Two protons and two neutrons in the 0f7/2 shell with pairing and a quadrupole force: bounds on the lowest I = 3, T = 0 level

Two protons and two neutrons occupy one j = 7/2 orbit, a finite basis of 16 states, as in the simplest model of ⁴⁴Ti on a ⁴⁰Ca core. In MeV,
H = −5 n₀ − 0.81 n₁ − 0.47 n₂ − 0.05 n₃ + 0.33 n₄ + 0.52 n₅ + 0.33 n₆ − 0.47 n₇,
where n_J counts the pairs of angular momentum J = 0, …, 7 (isospin 1 for even J, 0 for odd). The pair energies are those of a quadrupole–quadrupole attraction, rounded, with a further 4 MeV of attraction for J = 0. Bound E, the lowest of the two levels with total spin I = 3 and isospin T = 0.

Bounds are rounded outwards (lower ones down, upper ones up). Gaps and percentages come from the printed numbers.

⟨H⟩ depends only on the mean n_J ≥ 0, so minimizing it under any conditions that every state obeys bounds E from below. There are 4·3/2 = 6 pairs, so E ≥ 6·(−5) = −30. Written as a sum over pairs, T² fixes Y = n₀ + n₂ + n₄ + n₆ at T(T + 1)/2 + 3·4·2/8 = 3. Likewise I² fixes X = 2 n₁ + 6 n₂ + 12 n₃ + 20 n₄ + 30 n₅ + 42 n₆ + 56 n₇ at I(I + 1) + 4·2·j(j + 1) = 12 + 126 = 138. These sum rules give −16.60, at n₀ = 3, n₁ = 5/9 and n₇ = 22/9.

The square of the rank-k multipole operator (k = 2, …, 7) can't be negative. Recoupled into pairs, it is G_k = 4 + 2 Σ R_k(J) n_J ≥ 0, with R_k(J) = −8(−1)^J{7/2 7/2 J; 7/2 7/2 k} (a 6j symbol). The isovector one (k ≥ 1) is G′_k = 12 + 2 (Σ_(J even) − 3 Σ_(J odd)) R_k(J) n_J ≥ 0. The SO(5) quasi-spin Casimir gives n₀ = [(4 − v)(18 − v)/4 + t(t + 1)]/8 at seniority v and reduced isospin t. State counting allows (v, t) = (4, 0), so n₀ = 0.

Of these 14 inequalities the minimum violates five. Each step imposes the violated one that raises the bound most. Only the closest runners-up are named.
1. Imposing n₀ ≤ 0 gives E ≥ −3.13, at n₁ = 8/9, n₂ = 3 and n₇ = 19/9. In its place, G₅ (which was −2.0) would give −13.68, G₇ (which was −1.1) would give −14.81 and G₃ (which was −1.7) would give −15.28.
Now all 14 hold. The linear program's multipliers give a certificate, in which no term after the first is negative in this sector. Using Σ n_J = 6,
H = −281/90 + (941/1350) n₃ + (961/1350) n₄ + (623/540) n₅ + (43/75) n₆ + (4043/900) (−n₀) + (17/54) (Y − 3) + (17/2700) (X − 138) ≥ −281/90.
Leaving out one group at a time, the linear program falls to −12.80 without seniority, and can spare the G′_k, the even-rank G_k or the odd-rank G_k.

Trial states in this sector bound E from above. The best I = 3, T = 0 vector in 56 determinants (80 ms), with n_J ≈ 0, 0.54, 1.20, 0.58, 1.50, 0.96, 0.30, 0.92, gives E ≤ −0.37. (A state of greatest G₂ does as well, to two decimals.) The best vector's excess of 2.76 MeV over −3.13 comes from the certificate's terms (multiplier times value in the unrounded state), led by (623/540)·0.959 for n₅ (40%), (961/1350)·1.50 for n₄ (39%), (941/1350)·0.582 for n₃ (15%) and (43/75)·0.299 for n₆ (6%).

For O of the form a†a†a† (T1) or a†a†a (T2), the three-body terms of O†O + OO† ≥ 0 cancel, which leaves 37 matrix conditions on the n_J, of size ≤ 8. Step 1 violates five, above all T2 at rank 9/2 and isospin 1/2. That one implies 67 n₀ + 64 n₁ − 11 n₂ + 182 n₃ + 15 n₄ + 90 n₅ + 41 n₆ − 29 n₇ ≥ 0, where step 1 has −37, and this cut alone gives −2.94. With all 37, a minimum (uncertified) has n_J ≈ 0, 0.60, 2.96, 0.39, 0.00, 0.00, 0.04, 2.01.
conditions | E ≥ | gap | time
sum rules | −16.60 | 294% | <1 ms
linear program | −3.13 | 50% | 1 ms
+ T1 | −3.13 | 50% | 20 ms
+ T2 | −2.83 | 45% | 60 ms
Gaps to the upper bound are shares of the 5.52 MeV spread of the pair energies. So −2.83 ≤ E ≤ −0.37 MeV, with the lower bound from the T2 row, whose own certificate isn't printed.

Adding ⟨H⟩ ≤ −0.37 and extremizing each n_J encloses its mean in the true lowest state.
J | linear program | + T1, T2
0 | 0.00 to 0.00 | 0.00 to 0.00
1 | 0.00 to 2.26 | 0.00 to 1.83
2 | 0.00 to 3.00 | 0.05 to 3.00
3 | 0.00 to 2.48 | 0.00 to 2.09
4 | 0.00 to 3.00 | 0.00 to 2.78
5 | 0.00 to 2.25 | 0.00 to 2.16
6 | 0.00 to 2.81 | 0.00 to 2.42
7 | 0.00 to 2.12 | 0.06 to 2.02